Casimir inequalities for the spin-(1, ½, 2, 1) Heisenberg chain of linked three-pointed stars

Each cell n ∈ ℤ has spins aₙ, bₙ, cₙ and dₙ of lengths 1, ½, 2 and 1 (ħ = 1), and

H = Σₙ [−2 (aₙ·bₙ + bₙ·cₙ + bₙ·dₙ) + 3 dₙ·aₙ₊₁].

Bound the ground-state energy per cell, e, in exact rationals by adding angular momenta.

Bounds and percentage ranges are rounded outwards (lower ends down, upper ends up). The gap and percentages come from the printed bounds.

Averaged over n, let x = ⟨aₙ·bₙ + bₙ·dₙ⟩/2, y = ⟨bₙ·cₙ⟩ and z = ⟨dₙ·aₙ₊₁⟩, so that e = −4x − 2y + 3z. A block here is two groups of spins, with one coupling inside each and one between them. The pairs in a group of total length A add up to [A(A + 1) − Σs(s + 1)]/2, and groups of lengths A ≥ B have a scalar product in [−B(A + 1), AB]. A block's lowest level, averaged over its images under the lattice's symmetries, is a linear inequality on the means, and a linear program combines these.

Single bonds give x ≤ 1/2, y ≤ 1 and z ≥ −2, so e ≥ −2 − 2 − 6 = −10. Such blocks of three, four, five or six gain nothing in x, y and z alone.

All two-group blocks of up to six among seven consecutive spins (ordered a₁, b₁, c₁, d₁, a₂, …), with 16 unknowns, stay at −10.

From above, take products of blocks in which two groups at full length are coupled to their least total spin. The projection theorem gives the moments, and a bond between blocks has their product. Periods of 1 and 2 cells were searched.
- Single spins, repeated every two cells: point a₁, b₁, c₁, d₁ up and a₂, b₂, c₂, d₂ down. Then x = 1/2, y = 1 and z = −1, so e ≤ −7.
- Pairs, repeated every cell: couple d₁ with a₂ to a singlet, so that ⟨d₁·a₂⟩ = −2; point b₁, c₁ up. Then x = 0, y = 1 and z = −2, so e ≤ −8.
- Up to five spins: nothing lower was found.

Numerically, locally translation-invariant density matrices on 7 spins certify e ≥ −8.961 (1 s for the best cluster tried), and a matrix-product state of bond dimension 32 certifies e ≤ −8.909 (2 s). The gap between the rational bounds −10 and −8 is 2.00, about 22% of |e| ≈ 8.909. By the numerical bounds, the rational lower bound's own error is 51 to 55% of that gap.

The matrix-product state has x = 0.3569, y = 0.9798 and z = −1.8407 (uncertified). Its excess over −10 is the sum of each inequality's slack times its multiplier:

inequality | slack | multiplier | product
x ≤ 1/2 | 0.1431 | 4 | 0.5724
y ≤ 1 | 0.0202 | 2 | 0.0404
z ≥ −2 | 0.1593 | 3 | 0.4779

These products, from the rounded means, add up to 1.0907.